Bottom of the lowest band, from local energies, in a hexagonal lattice with plane group p3m1

A particle in the infinite continuum has H = −∇² + V, where

V = 0.05 C₁ + 0.1 C₂ + 0.05 C₃ − 0.05 C₄
C₁ = cos x + cos y + cos(x − y)
C₂ = sin x − sin y − sin(x − y)
C₃ = cos 2x + cos 2y + cos(2x − 2y)
C₄ = sin 2x − sin 2y − sin(2x − 2y)

The coordinates are the phases bᵢ·r of the cell's reciprocal basis, so ∇² = ∂x² + ∂x∂y + ∂y², with energies in units of ħ²b₁²/2m. Reciprocal vectors G = (h, j) have integer entries, and |G|² = h² + hj + j². Bound the least energy E₀, which is measured from V's mean.

Bounds are rounded outwards (lower ones down, upper ones up). Percentages come from the printed numbers.

Term by term V ≥ −(0.05×3 + 0.1×3 + 0.05×3 + 0.05×3) = −0.75, and subdividing the cell proves V ≥ v = −0.54. To improve on E₀ ≥ −0.54, write H = (∇ + ∇S)†·(∇ + ∇S) + ε, with S real and periodic. Here ε = V + ∇²S − |∇S|² is the local energy of exp(−S). The first term is nonnegative and annihilates exp(−S), so min ε ≤ E₀ ≤ max ε (Barta).

Build S from C₁, C₂, C₃ and C₄. Each symmetrized wave C below has −∇²C = tC, so its coefficient in ∇Cᵢ·∇Cⱼ is that in CᵢCⱼ times (tᵢ + tⱼ − t)/2.

wave | t | size at most
C₁ | 1 | 3
C₂ | 1 | 3
C₃ | 4 | 3
C₄ | 4 | 3
C₅ = cos(2x − y) + cos(x − 2y) + cos(x + y) | 3 | 3
C₆ = cos(3x − 2y) + cos(3x − y) + cos(2x − 3y) + cos(2x + y) + cos(x − 3y) + cos(x + 2y) | 7 | 6
C₇ = sin(3x − 2y) − sin(3x − y) + sin(2x − 3y) − sin(2x + y) − sin(x − 3y) + sin(x + 2y) | 7 | 6
C₈ = cos 3x + cos 3y + cos(3x − 3y) | 9 | 3
C₉ = sin 3x − sin 3y − sin(3x − 3y) | 9 | 3
C₁₀ = cos(4x − 2y) + cos(2x − 4y) + cos(2x + 2y) | 12 | 3
C₁₁ = cos 4x + cos 4y + cos(4x − 4y) | 16 | 3
C₁₂ = sin 4x − sin 4y − sin(4x − 4y) | 16 | 3

C₁² = 3/2 + C₁ + C₅ + (1/2) C₃, so |∇C₁|² = 3/2 + (1/2) C₁ − (1/2) C₅ − (1/2) C₃
C₁C₂ = −C₂ + (1/2) C₄, so ∇C₁·∇C₂ = −(1/2) C₂ − (1/2) C₄
C₁C₃ = (1/2) C₁ + C₅ + (1/2) C₆ + (1/2) C₈, so ∇C₁·∇C₃ = C₁ + C₅ − (1/2) C₆ − C₈
C₁C₄ = (1/2) C₂ − (1/2) C₇ + (1/2) C₉, so ∇C₁·∇C₄ = C₂ + (1/2) C₇ − C₉
C₂² = 3/2 − C₁ + C₅ − (1/2) C₃, so |∇C₂|² = 3/2 − (1/2) C₁ − (1/2) C₅ + (1/2) C₃
C₂C₃ = −(1/2) C₂ + (1/2) C₇ + (1/2) C₉, so ∇C₂·∇C₃ = −C₂ − (1/2) C₇ − C₉
C₂C₄ = (1/2) C₁ − C₅ + (1/2) C₆ − (1/2) C₈, so ∇C₂·∇C₄ = C₁ − C₅ − (1/2) C₆ + C₈
C₃² = 3/2 + C₃ + C₁₀ + (1/2) C₁₁, so |∇C₃|² = 6 + 2 C₃ − 2 C₁₀ − 2 C₁₁
C₃C₄ = −C₄ + (1/2) C₁₂, so ∇C₃·∇C₄ = −2 C₄ − 2 C₁₂
C₄² = 3/2 − C₃ + C₁₀ − (1/2) C₁₁, so |∇C₄|² = 6 − 2 C₃ − 2 C₁₀ + 2 C₁₁

For S = s₁C₁ + s₂C₂ + s₃C₃ + s₄C₄, ε has mean −1.5 s₁² − 1.5 s₂² − 6 s₃² − 6 s₄², and its terms include C₁ times 0.05 − s₁ − 0.5 s₁² − 2 s₁s₃ + 0.5 s₂² − 2 s₂s₄, C₂ times 0.1 − s₂ + s₁s₂ − 2 s₁s₄ + 2 s₂s₃, C₃ times 0.05 − 4 s₃ + 0.5 s₁² − 0.5 s₂² − 2 s₃² + 2 s₄² and C₄ times −0.05 − 4 s₄ + s₁s₂ + 4 s₃s₄.

The coefficients 0.05, 0.1, 0.0125 and −0.0125 would make ∇²S cancel V. Tuned for a term-by-term estimate, S = 0.056 C₁ + 0.11 C₂ + 0.011 C₃ − 0.011 C₄ gives
ε = −0.024306 − 0.00033 C₁ − 0.000188 C₂ + 0.001518 C₃ − 0.000324 C₄ + 0.003966 C₅ − 0.000594 C₆ + 0.001826 C₇ + 0.003652 C₈ + 0.001188 C₉ + 0.000484 C₁₀ − 0.000484 C₁₂.
The waves add up to at most 0.05093 in size, so E₀ ≥ −0.0753.

Tuned for the true minimum, S = 0.057 C₁ + 0.11 C₂ + 0.011 C₃ − 0.011 C₄ gives
ε = −0.0244755 − 0.0014085 C₁ − 0.000056 C₂ + 0.0015745 C₃ − 0.000214 C₄ + 0.0040005 C₅ − 0.000583 C₆ + 0.001837 C₇ + 0.003674 C₈ + 0.001166 C₉ + 0.000484 C₁₀ − 0.000484 C₁₂.
Subdivision proves −0.0372 ≤ ε ≤ 0.012 everywhere.

Since min ε is concave in S, it can be maximized numerically, and then proved by subdivision. The listed waves join S in order of their terms' sizes in the last ε above. The shortfall is measured from the upper end of −0.02396239 ≤ E₀ ≤ −0.02396238, which Ritz's method and a Schur complement give in 501 fully symmetric functions (the ground state is positive, so it has that symmetry).

waves in S | rounded coefficients of C₁, C₂, C₃, C₄ | E₀ ≥ | relative shortfall | time
C₁, C₂, C₃ and C₄ | 0.057, 0.11, 0.011, −0.011 | −0.0348 | 45% | 19 ms
+ C₅, C₇ | 0.054, 0.11, 0.012, −0.011 | −0.0319 | 33% | 26 ms
+ C₆, C₈, C₉ | 0.055, 0.11, 0.011, −0.011 | −0.02482 | 3.6% | 46 ms
+ C₁₀, C₁₁, C₁₂ | 0.055, 0.11, 0.011, −0.011 | −0.02450 | 2.2% | 72 ms
+ 12 more from the previous row's ε | 0.055, 0.11, 0.011, −0.011 | −0.0239678 | 0.023% | 0.3 s
+ 24 more from the previous row's ε | 0.055, 0.11, 0.011, −0.011 | −0.0239636 | 0.0051% | 1.4 s

Add one wave to C₁, C₂, C₃ and C₄ and optimize again, for six of the eight others. C₅ with a rounded coefficient of 0.0014 gives E₀ ≥ −0.0333 (removing 14% of the shortfall), C₆ with −0.00020 gives −0.0344 (3.7%), C₇ with 0.00060 gives −0.0321 (25%), C₈ with 0.00034 gives −0.0311 (34%), C₉ with 0.00014 gives −0.0344 (3.7%) and C₁₀ with −0.00014 gives −0.0336 (11%).

Second-order perturbation theory gives −0.05²×(3/2)/1 − 0.1²×(3/2)/1 − 0.05²×(3/2)/4 − 0.05²×(3/2)/4 ≈ −0.02063, which is provably too high, by about 14% of |E₀|.